Onsager's bound for 66 ions in a round harmonic trap

66 classical point ions move in three dimensions: 10 of kind A (charge q = 1, stiffness s = 1), 6 of kind B (charge q = 1, stiffness s = 3) and 50 of kind C (charge q = 1, stiffness s = 6). A pair at distance r has the energy qq′/r, and the trap gives each particle qsρ²/2, where ρ is its distance from the centre. Enclose the lowest energy E₀.

Bounds are rounded outwards (lower ones down, upper ones up). Percentage gaps come from the printed bounds.

Onsager's idea is to smear each charge over a ball of radius a. By Newton's theorem that can only lower the repulsions, and it adds the self-energy 3q²/(5a). The result is a charged fluid, whose energy is convex in its density, so it can't lie below the fluid's equilibrium.

The fluid. A layer that encloses the charge y balances at ρ³ = y/s, and adds (3/2)(sy²)^(1/3) per unit charge, whose integral is 0.9(sy⁵)^(1/3). Stiffer kinds lie inside, with empty gaps between them.
kind | y | ρ | energy
C | 0 to 50 | 0 to 2.027 | 1109.795
B | 50 to 56 | 2.554 to 2.653 | 183.125
A | 56 to 66 | 3.826 to 4.041 | 232.382
The total is 1525.302.

Smearing also raises a particle's trap energy by (3/10)qsa². The two costs are least at a³ = q/s, when the ball has the fluid's density, and then total 0.9q²/a. The table uses the unrounded a.
kind | a | cost each | cost in all
A | 1 | 0.9 | 9.000
B | 0.6934 | 1.29802 | 7.788
C | 0.5503 | 1.63541 | 81.771
Subtracting 98.559 gives E₀ ≥ 1426.74.

The best of 300 numerical descents gives 1426.74 ≤ E₀ ≤ 1436.41. Its particles lie at these ρ:
kind | fluid | crystal | 2a | median distance to the nearest particle of any kind
A | 3.83–4.04 | 10 at 3.87–3.88 | 2.00 | 2.31
B | 2.55–2.65 | 6 at 2.56–2.57 | 1.39 | 1.14
C | 0.00–2.03 | 9 at 0.76–0.83, 41 at 1.40–1.70 | 1.10 | 0.90

Overlapping balls account for 2.2% of the gap (uncertified, from unrounded values): 6 BC pairs within 1.24, the closest at 1.13 (under 0.1%) and 183 CC pairs within 1.10, the closest at 0.87 (2.2%). The rest is the smeared crystal's energy above the fluid's. Relative to the correlation energy, 88.89, by which the crystal undercuts the 1525.302 of the fluid, the gap is 11%. Other shapes, each at its best size, do no better:
smearing | lower bound | gap
hollow spheres | 1421.8 | 16%
Gaussian clouds | 1423.4 | 15%
balls of one radius, 0.586 | 1423.9 | 14%

By the virial theorem the trap holds a third of E₀, so in any ground state its energy is between 475.58 and 478.81.